A waveguide of width 4 with one bulge

x | 0 | 2 | 6 | 8 | 12 | 13 | 16 | 18 | 20 | 22 | 28
ceiling | 4 | 1 | 1 | 1 | 3 | 3 | 4 | 8 | 5 | 6 | 3
floor | 0 | −1 | −2 | −1 | −1 | 0 | 0 | 1 | 0 | 1 | −1

Two hard walls run straight between these heights, and level beyond them. Bound the eigenvalues λₙ of −∇² below the continuum.

Bounds are rounded outwards (lower ones down, upper ones up), and all levels with the potential V are rounded down. Gaps and percentages come from the printed numbers.

The continuum's edge is π²/16 = 0.6168503. A cross-section of width w costs at least V = π²/w², so the lowest level of −f″ + Vf is a lower bound. Trial states f(x) times the local transverse ground state instead see W = V + (π²(a² + ab + b²)/3 + (a − b)²/4)/w², where a and b are the floor's and ceiling's slopes. So every level of −f″ + Wf is an upper bound (Born–Huang).

x | w | a, b | Ww²
0 to 2 | 4 to 2 | −1/2, −3/2 | 25π²/12 + 1/4 = 20.81
2 to 6 | 2 to 3 | −1/4, 0 | 49π²/48 + 1/64 = 10.09
6 to 8 | 3 to 2 | 1/2, 0 | 13π²/12 + 1/16 = 10.75
8 to 12 | 2 to 4 | 0, 1/2 | 13π²/12 + 1/16 = 10.75
12 to 13 | 4 to 3 | 1, 0 | 4π²/3 + 1/4 = 13.41
13 to 16 | 3 to 4 | 0, 1/3 | 28π²/27 + 1/36 = 10.26
16 to 18 | 4 to 7 | 1/2, 2 | 11π²/4 + 9/16 = 27.70
18 to 20 | 7 to 5 | −1/2, −3/2 | 25π²/12 + 1/4 = 20.81
20 to 22 | 5 | 1/2, 1/2 | 5π²/4 = 12.34
22 to 28 | 5 to 4 | −1/3, −1/2 | 127π²/108 + 1/144 = 11.61

At the energy edge − κ², the solution that decays on the left starts with f′/f = κ. By Sturm, a level lies lower exactly if f has a node or ends with f′/f < −κ. In unit steps, integrate with each step's least V at κ = 0.5, and with its largest W at κ = 0.079. The integration carries unrounded values.

to x | w there | least V | f′/f | largest W | f′/f
1 | 3 | 0.617 | 0.500 | 2.312 | 1.145
2 | 2 | 1.097 | 0.777 | 5.203 | 2.125
3 | 9/4 | 1.950 | 1.211 | 2.523 | 1.420
4 | 5/2 | 1.579 | 1.113 | 1.993 | 1.197
5 | 11/4 | 1.305 | 0.988 | 1.615 | 1.026
6 | 3 | 1.097 | 0.877 | 1.334 | 0.880
7 | 5/2 | 1.097 | 0.858 | 1.721 | 1.031
8 | 2 | 1.579 | 1.071 | 2.689 | 1.415
9 | 5/2 | 1.579 | 1.098 | 2.689 | 1.440
10 | 3 | 1.097 | 0.894 | 1.721 | 1.094
11 | 7/2 | 0.806 | 0.717 | 1.195 | 0.826
12 | 4 | 0.617 | 0.570 | 0.878 | 0.609
13 | 3 | 0.617 | 0.525 | 1.490 | 0.879
14 | 10/3 | 0.888 | 0.670 | 1.140 | 0.760
15 | 11/3 | 0.734 | 0.624 | 0.924 | 0.618
16 | 4 | 0.617 | 0.542 | 0.763 | 0.481
17 | 11/2 | 0.326 | 0.323 | 1.731 | 0.967
18 | 7 | 0.201 | 0.110 | 0.916 | 0.662
19 | 6 | 0.201 | −0.058 | 0.578 | 0.377
20 | 5 | 0.274 | −0.163 | 0.832 | 0.432
21 | 5 | 0.395 | −0.162 | 0.493 | 0.214
22 | 5 | 0.395 | −0.160 | 0.493 | 0.075
23 | 29/6 | 0.395 | −0.157 | 0.497 | −0.040
24 | 14/3 | 0.422 | −0.121 | 0.533 | −0.124
25 | 9/2 | 0.453 | −0.042 | 0.573 | −0.185
26 | 13/3 | 0.487 | 0.077 | 0.618 | −0.217
27 | 25/6 | 0.526 | 0.212 | 0.669 | −0.204
28 | 4 | 0.568 | 0.335 | 0.726 | −0.115

The first ends above −0.5 with no node, so no level is below 0.3668. The second ends below −0.079, so λ₁ ≤ 0.6107. These and finer steps give these levels, where with V only the first is a bound:

step | levels with V | with W
1 | 0.3734, 0.5494 | 0.60951
1/4 | 0.3993, 0.5675 | 0.5926
1/32 | 0.4078, 0.5734 | 0.5870

Cutting off a lead 1.5 widths down with a Robin wall of coefficient κ leaves a tail that costs at least its threshold minus κ². So λₙ is at least the smaller of that and the cut region's n-th level, which finite elements bound by Lehmann–Goerisch. The same functions, with tails that decay at the rate κ, give upper bounds. Binding is the edge minus the upper bound.

n | κ | lower | upper | binding/edge | gap/binding
1 | 0.3421 | 0.499739 | 0.499752 | 19.0% | 0.011%

Neumann cuts at x = 0 and 28 leave level 2 at or above 0.6494, so exactly one level lies below the edge. Of the binding energy of λ₁, in steps of 1/32, V gives 179%, and W gives 25%. The stepped V also has one spurious level.